The saturation field of the spin-½ Heisenberg three-leg ladder

Each cell n ∈ ℤ has spins aₙ, bₙ and cₙ of length ½ (ħ = 1), and

H = H₀ − h Sᶻ_total, with H₀ = Σₙ [aₙ·aₙ₊₁ + bₙ·bₙ₊₁ + cₙ·cₙ₊₁ + 2 (aₙ·bₙ + bₙ·cₙ)].

Bracket h_sat, the least h at which the polarized state is a ground state.

Upper bounds are rounded up, after adding a tiny safety margin.

The polarized state has ⟨H₀⟩ = 3 × 1/4 + 2 × 2 × 1/4 = 1.75 per cell. A magnon (one spin lowered by a step) of momentum k costs an eigenvalue of h + T, where the Hermitian matrix T has

T_aa = −2 + cos k, T_bb = −3 + cos k, T_cc = −2 + cos k, T_ab = 1, T_ac = 0, T_bc = 1.

With u = cos k, det(h + T) = (h + u − 4)(h + u − 2)(h + u − 1). This is h(h − 3)(h − 1) at k = 0 and (h − 2)(h − 5)(h − 3) at k = π. Over all k, the largest root in h occurs at k = π. Below it a magnon lowers the energy, so h_sat ≥ h₁ = 5, where det(h + T) = (u + 4)(u + 1)(u + 3).

For each spin let ν = ½ − Sᶻ and β = S⁺. Then, summing the quadratic form over sites, H = const + β†(h + T)β + V, with

V = Σₙ [ν(aₙ)ν(aₙ₊₁) + ν(bₙ)ν(bₙ₊₁) + ν(cₙ)ν(cₙ₊₁) + 2 [ν(aₙ)ν(bₙ) + ν(bₙ)ν(cₙ)]].

At h = 5, with |A|² = A†A, β†(h + T)β = Σₙ [(1/2) |a⁺ₙ + a⁺ₙ₊₁|² + (1/2) |b⁺ₙ + b⁺ₙ₊₁|² + (1/2) |c⁺ₙ + c⁺ₙ₊₁|² + (1/2) |2a⁺ₙ + b⁺ₙ|² + (1/2) |b⁺ₙ + 2c⁺ₙ|²]. Every part is nonnegative at h₁, so h_sat = h₁ exactly.

For comparison, H is the sum of the translates of

K = a₁·a₂ + b₁·b₂ + c₁·c₂ + a₁·b₁ + a₂·b₂ + b₁·c₁ + b₂·c₂ − h[(1/2) (aᶻ₁ + aᶻ₂ + bᶻ₁ + bᶻ₂ + cᶻ₁ + cᶻ₂)],

whose polarized state lies below all its states with 1, 2, 3 and 4 magnons beyond h ≈ 5.00000, 4.060, 3.253 and 2.030 respectively (no larger number needs more than the highest of these), so h_sat ≤ 5.00001.

With coupling g on aₙ·bₙ + bₙ·cₙ, the cluster c₁…a₄ confirms each h₁ as h_sat to 0.00001:

g | h₁ | reached at
−2 | 2 | k = π
0.5 | 2.75 | k = π
1 | 3.5 | k = π
3 | 6.5 | k = π
4 | 8 | k = π
6 | 11 | k = π